Traces of powers of H for a Kitaev–Γ model on a triangle

Each site has a spin ½ with Pauli matrices X, Y, Z, and a string is a product of these. From symmetries and four moments of the spectrum, bound the lowest eigenvalue E₀ of
  (a) H = −4Z₁Z₂ − 4Y₁Y₃ − 4X₂X₃ + X₁Y₂ + Y₁X₂ + X₁Z₃ + Z₁X₃ + Y₂Z₃ + Z₂Y₃
  (b) H = Z₁Z₂ + X₁X₃ + Y₂Y₃ − X₁Y₂ − Y₁X₂ − Y₁Z₃ − Z₁Y₃ − X₂Z₃ − Z₂X₃

Bounds are rounded outwards (lower ones down, upper ones up). Percentages come from the rounded numbers as printed.

(a) Let τ be the trace divided by 8, which picks out the constant term. Then τ(H) = 0 and τ(H²) = 16 + 16 + 16 + 1 + 1 + 1 + 1 + 1 + 1 = 54. The commuting pairs give
  2(−4Z₁Z₂)(X₁Y₂) = −8Y₁X₂
  2(−4Z₁Z₂)(Y₁X₂) = −8X₁Y₂
  2(−4Z₁Z₂)(Z₁X₃) = −8Z₂X₃
  2(−4Z₁Z₂)(Z₂Y₃) = −8Z₁Y₃
  2(−4Y₁Y₃)(Y₁X₂) = −8X₂Y₃
  2(−4Y₁Y₃)(X₁Z₃) = −8Z₁X₃
  2(−4Y₁Y₃)(Z₁X₃) = −8X₁Z₃
  2(−4Y₁Y₃)(Z₂Y₃) = −8Y₁Z₂
  2(−4X₂X₃)(Y₁X₂) = −8Y₁X₃
  2(−4X₂X₃)(Z₁X₃) = −8Z₁X₂
  2(−4X₂X₃)(Y₂Z₃) = −8Z₂Y₃
  2(−4X₂X₃)(Z₂Y₃) = −8Y₂Z₃
  2(X₁Y₂)(Y₁X₂) = 2Z₁Z₂
  2(X₁Y₂)(X₁Z₃) = 2Y₂Z₃
  2(X₁Y₂)(Y₂Z₃) = 2X₁Z₃
  2(X₁Z₃)(Z₁X₃) = 2Y₁Y₃
  2(X₁Z₃)(Y₂Z₃) = 2X₁Y₂
  2(Y₂Z₃)(Z₂Y₃) = 2X₂X₃
so H² = 54 − 8Y₁X₂ − 6X₁Y₂ − 8Z₂X₃ − 8Z₁Y₃ − 8X₂Y₃ − 8Z₁X₃ − 6X₁Z₃ − 8Y₁Z₂ − 8Y₁X₃ − 8Z₁X₂ − 8Z₂Y₃ − 6Y₂Z₃ + 2Z₁Z₂ + 2Y₁Y₃ + 2X₂X₃. Pairing equal strings, τ(H³) = −4·2 − 4·2 − 4·2 − 6 − 8 − 6 − 8 − 6 − 8 = −66 and τ(H⁴) = 54² + 8² + 6² + 8² + 8² + 8² + 8² + 6² + 8² + 8² + 8² + 8² + 6² + 2² + 2² + 2² = 3612.

By Samuelson's inequality, a value taken by a fraction w of a list is within √(variance·(1/w − 1)) of its mean. With w = 1/8, E₀ ≥ −√(54·7) = −3√42 ≥ −19.4423. But every term has an even number of spins and the number of sites is odd, so by Kramers' theorem every level is at least double. Then w = 1/4 and E₀ ≥ −9√2 ≥ −12.7280.

The same inequality holds for the spectrum of (H − 3/2)². For (H − a)², the mean is τ(H²) + a² and the variance is τ(H⁴) − τ(H²)² − 4aτ(H³) + 4a²τ(H²). Here the mean is 54 + 9/4 = 225/4 and the variance is 3612 − 2916 + 396 + 486 = 1578. So (E₀ − 3/2)² ≤ 225/4 + √(1578·3) = 225/4 + 3√526, and E₀ ≥ −9.6828.

The best mixed state proportional to (H − b)² has as its energy the lower root of τ(H²)x² − τ(H³)x − τ(H²)². From 54x² + 66x − 2916 = 0, E₀ ≤ −7.9849. To do better, take the state (unnormalized, with Z = 1 on ↑):
  (1 − 5i)|↑↑↑⟩ − |↑↑↓⟩ + (1 + i)|↑↓↑⟩ + (−2 − 2i)|↑↓↓⟩ + (−2 − i)|↓↑↑⟩ + (−3 + 2i)|↓↑↓⟩ − 7|↓↓↑⟩ + (−4 − 3i)|↓↓↓⟩ on sites 1, 2 and 3, with ⟨X₁Y₂⟩ = −46/129, ⟨X₁Z₃⟩ = −14/43, ⟨Y₁X₂⟩ = −82/129, ⟨Y₁Y₃⟩ = 24/43, ⟨Z₁Z₂⟩ = 73/129, ⟨Z₁X₃⟩ = −74/129, ⟨X₂X₃⟩ = 26/43, ⟨Y₂Z₃⟩ = −40/129, ⟨Z₂Y₃⟩ = −22/43
This gives ⟨H⟩ = −4·(73/129) − 4·(24/43) − 4·(26/43) − 46/129 − 82/129 − 14/43 − 74/129 − 40/129 − 22/43 = −414/43 ≤ −9.6279.

Hence −9.6828 ≤ E₀ ≤ −9.6279, a gap of 0.57% of the trial energy's depth below the spectrum's mean (at 0). Numerically (uncertified) E₀ ≈ −9.6603, so the upper bound has 59% of the slack.

(b) Here τ(H²) = 1 + 1 + 1 + 1 + 1 + 1 + 1 + 1 + 1 = 9. The commuting pairs give
  2(Z₁Z₂)(−X₁Y₂) = −2Y₁X₂
  2(Z₁Z₂)(−Y₁X₂) = −2X₁Y₂
  2(Z₁Z₂)(−Z₁Y₃) = −2Z₂Y₃
  2(Z₁Z₂)(−Z₂X₃) = −2Z₁X₃
  2(X₁X₃)(−X₁Y₂) = −2Y₂X₃
  2(X₁X₃)(−Y₁Z₃) = −2Z₁Y₃
  2(X₁X₃)(−Z₁Y₃) = −2Y₁Z₃
  2(X₁X₃)(−Z₂X₃) = −2X₁Z₂
  2(Y₂Y₃)(−X₁Y₂) = −2X₁Y₃
  2(Y₂Y₃)(−Z₁Y₃) = −2Z₁Y₂
  2(Y₂Y₃)(−X₂Z₃) = −2Z₂X₃
  2(Y₂Y₃)(−Z₂X₃) = −2X₂Z₃
  2(−X₁Y₂)(−Y₁X₂) = 2Z₁Z₂
  2(−Y₁X₂)(−Y₁Z₃) = 2X₂Z₃
  2(−Y₁X₂)(−X₂Z₃) = 2Y₁Z₃
  2(−Y₁Z₃)(−Z₁Y₃) = 2X₁X₃
  2(−Y₁Z₃)(−X₂Z₃) = 2Y₁X₂
  2(−X₂Z₃)(−Z₂X₃) = 2Y₂Y₃
so H² = 9 − 2X₁Y₂ − 2Z₂Y₃ − 2Z₁X₃ − 2Y₂X₃ − 2Z₁Y₃ − 2X₁Z₂ − 2X₁Y₃ − 2Z₁Y₂ − 2Z₂X₃ + 2Z₁Z₂ + 2X₁X₃ + 2Y₂Y₃. Pairing equal strings, τ(H³) = 2 + 2 + 2 + 2 + 2 + 2 = 12 and τ(H⁴) = 9² + 2² + 2² + 2² + 2² + 2² + 2² + 2² + 2² + 2² + 2² + 2² + 2² = 129.

With w = 1/8, E₀ ≥ −√(9·7) = −3√7 ≥ −7.9373. Again every level is at least double. Then w = 1/4 and E₀ ≥ −3√3 ≥ −5.1962.

The same inequality holds for the spectrum of (H − 3/2)². Here the mean is 9 + 9/4 = 45/4 and the variance is 129 − 81 − 72 + 81 = 57. So (E₀ − 3/2)² ≤ 45/4 + √(57·3) = 45/4 + 3√19, and E₀ ≥ −3.4323.

From 9x² − 12x − 81 = 0, E₀ ≤ 2/3 − √85/3 ≤ −2.4065. To do better, take these blocks side by side:
  i|↑↓⟩ + |↓↓⟩ on sites 1 and 3, with ⟨X₁⟩ = ⟨Z₁⟩ = ⟨X₃⟩ = ⟨Y₃⟩ = ⟨X₁X₃⟩ = ⟨Z₁Y₃⟩ = 0, ⟨Y₁⟩ = ⟨Z₃⟩ = −1, ⟨Y₁Z₃⟩ = 1
  |↑⟩ − |↓⟩ on site 2, with ⟨X₂⟩ = −1, ⟨Y₂⟩ = ⟨Z₂⟩ = 0
A term's mean is the product of its parts' means in the blocks. This gives ⟨H⟩ = −(−1)·(−1) − 1 − (−1)·(−1) = −3.

Hence −3.4323 ≤ E₀ ≤ −3, a gap of 14% of the trial energy's depth below the spectrum's mean (at 0). Numerically E₀ ≈ −3.0000, so the lower bound has all of the slack.